Ground-state energy of soft matter on a line with the harmonic contact repulsion max(0, 1 − r/1.8)²

Identical classical particles lie on a line at mean density 1, with the pair energy v(r) = max(0, 1 − r/1.8)². They may coincide. Bound e₀, the infimum of the energy per particle e over all periodic configurations, with any cell and any number of particles in it.

Bounds are rounded outwards (lower ones down, upper ones up) after allowing for numerical error, which can move even a round value. Unless stated otherwise, gaps come from the printed bounds, and shares of the gap are rounded so that they add up.

Poisson summation gives, for any smooth and rapidly falling radial h,
e = [ĥ(0) − h(0)]/2 + ½ Σ n (v − h)(r) + ½ Σ m ĥ(k),
where n is the mean number of partners at distance r, m ≥ 0 is the Bragg intensity at |k| > 0 (1 for each reciprocal vector of a lattice), and transforms use exp(−2πik·x). The first term is Cohn and Kumar's bound if h ≤ v and ĥ ≥ 0. Numerically v̂(0) = 1.200, and v̂ stays above −10⁻⁵ up to k = 4.

The best trial crystal from a wider scan, and four of its rivals, with each pair on a site costing v(0) = 1. Both v and e use the unrounded r, and e covers all shells, with the tail bounded.
crystal | per site | first three r (n) on other sites | v(r) | e, at most
evenly spaced | 1 | 1 (2), 2 (2), 3 (2) | 0.198, 0, 0 | 0.1975309
evenly spaced | 2 | 2 (4), 4 (4), 6 (4) | 0, 0, 0 | 0.501
evenly spaced | 3 | 3 (6), 6 (6), 9 (6) | 0, 0, 0 | 1.001
evenly spaced | 4 | 4 (8), 8 (8), 12 (8) | 0, 0, 0 | 1.51
evenly spaced | 5 | 5 (10), 10 (10), 15 (10) | 0, 0, 0 | 2.01
Here v is convex, so Jensen's inequality for the j-th neighbours, whose mean distance is j, already proves even spacing optimal. What follows shows how well the Fourier method recovers that.

A certificate of degree 3. With x = 0.5πr² and y = πk²/0.5, the transform takes x, x², x³ times e⁻ˣ to 0.5 − y, 0.75 − 3y + y², 1.875 − 11.25y + 7.5y² − y³ times 0.5^(−1/2) e⁻ʸ. So
h = (0.642 + 0.164x + 0.0561x² − 0.0242x³) e⁻ˣ has
ĥ = 0.5^(−1/2) (0.7207 − 0.06005y − 0.1254y² + 0.0242y³) e⁻ʸ.
Interval arithmetic proves h ≤ v and ĥ ≥ 0. It's nearly tight at r = 0.9 (v = 0.2500, h = 0.2498), r = 1.69 (v = 0.003735, h = 0.003623) and k = 0.77 (ĥ = 0.00027). With ĥ(0) = 1.0192 it gives e₀ ≥ 0.1886.

Higher degrees, verified in the same way, with the best of five widths. Gaps are relative to the upper bound. The shells (uncertified) are the first with a weight over 0.001 in the relaxed optimum, the cheapest n, m ≥ 0 that obey Poisson's formula to that degree. No configuration need have them.
degree | x/πr² | r (n) | k (m) | lower bound | gap | seconds (for that width)
3 | 0.5 | 0.902 (1.49), 1.694 (2.05) | 0.766 (0.66) | 0.18895 | 4.3% | 0.04
7 | 1 | 0.896 (1.42), 1.295 (0.21), 1.662 (1.59) | 0.743 (0.51), 1.168 (1.79) | 0.19157 | 3.0% | 0.06
15 | 1 | 0.89 (1.3), 1.176 (0.35), 1.358 (0.022) | 0.76 (0.54), 1.158 (1.7) | 0.19180 | 2.9% | 0.08
27 | 1 | 0.885 (1.19), 1.063 (0.34), 1.349 (0.1) | 0.764 (0.55), 1.147 (0.8) | 0.19188 | 2.9% | 0.1
41 | 2 | 0.878 (1.03), 0.987 (0.4), 1.167 (0.12) | 0.765 (0.55), 1.146 (0.96) | 0.19191 | 2.8% | 0.3
So 0.19191 ≤ e₀ ≤ 0.1975309.

The gap, from unrounded values, shell by shell in the best trial state:
shell | n or m | share of gap
r = 1 | 2 | under 0.1%
r = 2 | 2 | 86.3%
r = 3 | 2 | 2.0%
k = 1 | 2 | 6.0%
k = 2 | 2 | 1.3%
k = 3 | 2 | 1.0%
Farther shells supply 3.4%.

The last h also proves e₀ ≥ 0.50799ρ − 0.31608 at every density ρ.

The relaxed optimum ignores that particles are indivisible. Its shells, unrounded, give the count X in a random interval of length 1.4 the variance 0.178, but an integer with that mean has at least 0.24. Averaging (X − 1)(X − 2) ≥ 0 gives Yamada's condition Σ n γ(r) ≥ 0.8, where γ is the overlap of two such windows, which ends at r = 1.4. So h + λγ ≤ v adds 0.4λ to the bound. With λ ≈ 0.46 and a new h of degree 41, 0.1975141 ≤ e₀ ≤ 0.1975309, which closes over 99% of the gap. The first shells move to r (n) = 1 (2), 2.003 (2), 3 (2), 3.997 (1.72).